Two-photon Rabi model with a Stark term and a Kerr term: lowest level of a sector

A doublet (σz = ±1, σ₊ = σ₋† = |↑⟩⟨↓|) couples to an untruncated oscillator a. In units of a's quantum,
H = a†a + 0.25σz − 0.25σz a†a + 0.02a†²a² + 0.25(a² + a†²)(σ₊ + σ₋).
Enclose the lowest energy E among the states that H connects to |0,↓⟩ (no quanta).

Bounds are rounded outwards (lower ones down, upper ones up). Gaps, misses and percentage errors come from the printed numbers.

a²σ₊ annihilates |0,↓⟩, and a†²σ₊ and a†²σ₋ alternately generate |0,↓⟩, |2,↑⟩, |4,↓⟩, |6,↑⟩, |8,↓⟩, …. In this chain d(n) = ⟨n|H|n⟩ and β(n) = ⟨n−1|H|n⟩², counting sites from 0.
|4j,↓⟩: d(2j) = 4j − 0.25 + 0.25(4j) + 0.02(4j)(4j−1) = 0.32j² + 4.92j − 0.25, β(2j) = 0.0625(4j)(4j−1).
|4j+2,↑⟩: d(2j+1) = (4j+2) + 0.25 − 0.25(4j+2) + 0.02(4j+2)(4j+1) = 0.32j² + 3.24j + 1.79, β(2j+1) = 0.0625(4j+2)(4j+1).
Thus d = −0.25, 1.79, 4.99, 5.35, 10.87, 9.55, 17.39, 14.39, … and β = 0, 0.125, 0.75, 1.875, 3.5, 5.625, 8.25, 11.375, ….

For any weight q > 0, a link can lower the energy by at most qψ(n)² + (β/q)ψ(n−1)², by a completed square. So H ≥ diag R, with R(n) = d(n) − q(n) − β(n+1)/q(n+1) and q(0) = 0. The weights q(2j) = 0.625(4j) and q(2j+1) = 0.625(4j+2) give
R(2j) = 0.32j² + 4.92j − 0.25 − 0.625(4j) − 0.1(4j+1) = 0.32j² + 2.02j − 0.35,
R(2j+1) = 0.32j² + 3.24j + 1.79 − 0.625(4j+2) − 0.1(4j+3) = 0.32j² + 0.34j + 0.24.
So R = −0.35, 0.24, 1.99, 0.9, 4.97, … and E ≥ R(0) = −0.35.

Now keep sites 0 to 3 exact. Beyond site 3, R(n) ≥ R(5) = 2.2 ≥ x = −0.3142, so there the pivots of H − x, eliminated inwards by p(n) = d(n) − x − β(n+1)/p(n+1), are at least q(n). From q(4) = 5, rounding down:
p(3): 5.6642 − 3.5/5 → 4.9642
p(2): 5.3042 − 1.875/4.9642 → 4.9264
p(1): 2.1042 − 0.75/4.9264 → 1.9519
p(0): 0.0642 − 0.125/1.9519 → 0.0001
All are positive, so E ≥ −0.3142. The state ψ = (100, −18, 3, −1) has Σψ² = 10334 and Σdψ² = −2500 + 579.96 + 44.91 + 5.35 = −1869.78, and the links subtract 2(1800√0.125 + 54√0.75 + 3√1.875) ≥ 1374.5, so ⟨H⟩ ≤ (−1869.78 − 1374.5)/10334 ≤ −0.3139.

The coupling lowers the level by S = d(0) − E ≈ 0.0640. Each row is a separate certificate, whose pivots keep more digits than the worked ones.
last site kept | lower (pivots) | upper (chain cut there) | gap/S | time
1 | −0.3191 | −0.3095 | 0.15 | 4 ms
2 | −0.31417 | −0.31370 | 0.0073 | 4 ms
3 | −0.314044 | −0.313998 | 7.2e-4 | 4 ms
4 | −0.3140186 | −0.3140168 | 2.8e-5 | 4 ms
5 | −0.31401802 | −0.31401787 | 2.3e-6 | 5 ms
6 | −0.3140179343 | −0.3140179295 | 7.5e-8 | 5 ms

The bound −0.35 misses by 56% of S, of which 59% is ⟨R⟩ − R(0) and 41% the dropped squares. Uncertified, ⟨a†a⟩ ≈ 0.0677 and ⟨σz⟩ ≈ −0.936.

Second-order perturbation theory about site 0 gives −0.25 − 0.125/2.04 ≈ −0.311275, which is too high by 4.3% of S. Fourth order adds (0.125/2.04²)(0.125/2.04 − 0.75/5.24) ≈ −0.002459, and the sum, −0.313734, is too high by 0.44% of S. Without the odd links (rotating-wave approximation) the lowest level is the unpaired |0,↓⟩, at −0.25, which is too high by 100% of S.

With the couplings scaled by λ, new round weights, and the miss and S taken from each row's upper bound:
λ | bound from the least R | E | its miss/S
0.25 | −0.25625 | [−0.25384, −0.25383] | 63%
0.5 | −0.27500 | [−0.26548, −0.26547] | 62%
1.5 | −0.4625 | [−0.4043, −0.4042] | 38%
2 | −0.6500 | [−0.5685, −0.5684] | 26%
3 | −4.55 | [−3.48, −3.47] | 34%